A ground-state bootstrap for a spin-½ chain with XXZ, ZXZ and ZZ terms

Each site n ∈ ℤ has a spin ½, with Pauli matrices Xₙ, Yₙ, Zₙ, and

H = Σₙ [XₙXₙ₊₁Zₙ₊₂ − 0.5 (ZₙXₙ₊₁Zₙ₊₂ + ZₙZₙ₊₁)].

Without a trial state, bound ⟨ZₙZₙ₊₁⟩ and the energy per site, e, in every translation-invariant ground state.

Bounds are rounded outwards (lower ones down, upper ones up). Widths and percentages come from the printed bounds.

A ground state is stationary and no local operator A can lower its energy, so ⟨[H, A]⟩ = 0 and ⟨A†[H, A]⟩ ≥ 0. Here

[H, Xₙ] = 2i(−0.5Zₙ₋₁Yₙ − 0.5YₙZₙ₊₁ + Xₙ₋₂Xₙ₋₁Yₙ − 0.5Zₙ₋₂Xₙ₋₁Yₙ − 0.5YₙXₙ₊₁Zₙ₊₂),
[H, Yₙ] = 2i(0.5Zₙ₋₁Xₙ + 0.5XₙZₙ₊₁ − Xₙ₋₂Xₙ₋₁Xₙ + 0.5Zₙ₋₂Xₙ₋₁Xₙ + Xₙ₋₁ZₙZₙ₊₁ − 0.5Zₙ₋₁ZₙZₙ₊₁ + 0.5XₙXₙ₊₁Zₙ₊₂ + ZₙXₙ₊₁Zₙ₊₂),
[H, Zₙ] = 2i(−Xₙ₋₁YₙZₙ₊₁ + 0.5Zₙ₋₁YₙZₙ₊₁ − YₙXₙ₊₁Zₙ₊₂).

A semidefinite program over locally translation-invariant density matrices on four spins gives only ⟨ZₙZₙ₊₁⟩ ≥ −1. Each line adds one equation, or the real part of one inequality, rescaled and with its strings translated to the origin. It was picked for its gain and brevity, from up to 12 violated ones tried at that step. Its value at the previous optimum and the program's new bound follow.
- A = X₂ + iZ₁Y₂: ⟨2Z₁Z₂ − Z₁Z₃ − 2X₁X₂Z₃ + 2Z₁X₂Z₃ − Z₁X₃Z₄⟩ ≥ 1 (was −3.00), and now ⟨ZₙZₙ₊₁⟩ ≥ −0.553.
- A = Y₁Z₂: ⟨X₁ + 2X₁Z₂ − Z₁Z₂ + Z₁X₂Z₃ − 2X₁X₂X₃Z₄ − 2Y₁Y₂X₃Z₄ + Z₁X₂X₃Z₄⟩ = 0 (was 1.63), and now ⟨ZₙZₙ₊₁⟩ ≥ −0.502.
- A = Z₁Y₂: ⟨X₁ − Z₁Z₂ + Z₁X₂Z₃ + Z₁X₂X₃Z₄ + 2Z₁Z₂X₃Z₄⟩ = 0 (was 0.79), and now ⟨ZₙZₙ₊₁⟩ ≥ −0.440.
- A = X₁Y₂: ⟨2Z₁Z₂ − 2X₁X₃ + Z₁X₃ + X₁X₂Z₃ − Z₁Y₂Y₃ + X₁X₂X₃Z₄ + 2X₁X₂Y₃Y₄ + 2X₁Z₂X₃Z₄ − Z₁X₂Y₃Y₄⟩ = 0 (was −0.89), and now ⟨ZₙZₙ₊₁⟩ ≥ −0.430.

Starting afresh from ⟨ZₙZₙ₊₁⟩ ≤ 1:
- A = Z₁Y₂: ⟨X₁ − Z₁Z₂ + Z₁X₂Z₃ + Z₁X₂X₃Z₄ + 2Z₁Z₂X₃Z₄⟩ = 0 (was −1.00), and now ⟨ZₙZₙ₊₁⟩ ≤ 0.946.
- A = Y₁: ⟨X₁Z₂ + Z₁X₂ − 2X₁X₂X₃ + X₁X₂Z₃ + 2X₁Z₂Z₃ + Z₁X₂X₃ + 2Z₁X₂Z₃ − Z₁Z₂Z₃⟩ = 0 (was 0.52), and now ⟨ZₙZₙ₊₁⟩ ≤ 0.916.
- A = Y₁X₂: ⟨X₁Z₃ + 2Z₁Z₃ − Y₁Y₂Z₃ + Z₁X₂X₃ − 2X₁X₂X₃X₄ − Y₁Y₂X₃Z₄ + Z₁X₂X₃X₄⟩ = 0 (was 1.89), and now ⟨ZₙZₙ₊₁⟩ ≤ 0.876.
- A = 2Z₂ + Y₁Y₂: ⟨Z₁Z₂ − X₁Z₃ − 2Z₁Z₃ − 10X₁X₂Z₃ − Y₁Y₂Z₃ + Z₁X₂X₃ + 3Z₁X₂Z₃ − 2X₁X₂X₃X₄ − Y₁Y₂X₃Z₄ + Z₁X₂X₃X₄⟩ ≥ 0 (was −2.54), and now ⟨ZₙZₙ₊₁⟩ ≤ 0.844.

Starting afresh from e ≤ 1.056:
- A = 3Y₁ − iX₁Z₂: ⟨10Z₁Z₂ − 3Z₁Z₃ − 30X₁X₂Z₃ − 6Y₁Y₂Z₃ + 14Z₁X₂Z₃ + 6X₁X₂Z₄ − 3Z₁X₂Z₄⟩ ≥ 3 (was −36.77), and now e ≤ 0.203.
- A = X₁Y₂ + 3Y₁X₂: ⟨10Z₁Z₂ + 6Z₁Z₃ − 22X₁X₂Z₃ + 6Y₁Y₂Z₃ + 15Z₁X₂Z₃ − 6X₁X₂Z₄ + 3Z₁X₂Z₄ + 3Z₁X₃Z₄⟩ ≥ 0 (was −14.62), and now e ≤ 0.102.
- A = X₂ + iZ₁Y₂: ⟨2Z₁Z₂ − Z₁Z₃ − 2X₁X₂Z₃ + 2Z₁X₂Z₃ − Z₁X₃Z₄⟩ ≥ 1 (was −1.81), and now e ≤ −0.012.

The state may be averaged over complex conjugation and over the Pauli strings that commute with H, which settles many equations. With the remaining ones that fit the window (for single strings A within it), and the inequalities of all A on k adjacent spins, the bounds are as follows. Widths are those of e, relative to the estimate |e| ≈ 0.91349 from the trial state below.

spins | k | equations | ⟨ZₙZₙ₊₁⟩ | e | width / |e| | time
3 | 1 | 1 | −0.787 to 0.997 | −1.214 to 0.079 | 142% | 0.08 s
4 | 2 | 5 | −0.337 to 0.805 | −1.058 to −0.262 | 87% | 0.2 s
5 | 3 | 22 | 0.108 to 0.729 | −0.9235 to −0.623 | 33% | 2 s
6 | 3 | 92 | 0.166 to 0.716 | −0.920 to −0.646 | 30% | 29 s

A matrix-product state of bond dimension 32 has ⟨ZₙZₙ₊₁⟩ = 0.5979 and proves e ≤ −0.91349. On five spins:

conditions | ⟨ZₙZₙ₊₁⟩
equations only | −0.719 to 0.752
equations, k = 1 | −0.496 to 0.752
equations, k = 2 | −0.253 to 0.752
equations, k = 3 | 0.108 to 0.729
e ≤ −0.91349 only | 0.465 to 0.721
equations, k = 3, e ≤ −0.91349 | 0.533 to 0.664

The interval from commutators, of width 0.621, is 2.4 times wider than the one from the trial energy, of width 0.256. On five spins positivity alone gives e ≥ −0.9246, and commutators raise that to −0.9235, closing about 10% of its gap to −0.91349. Without a trial state, the best bounds are 0.166 ≤ ⟨ZₙZₙ₊₁⟩ ≤ 0.716 and −0.920 ≤ e ≤ −0.646. They come from the first table's row for six spins. The programs' certificates are not printed.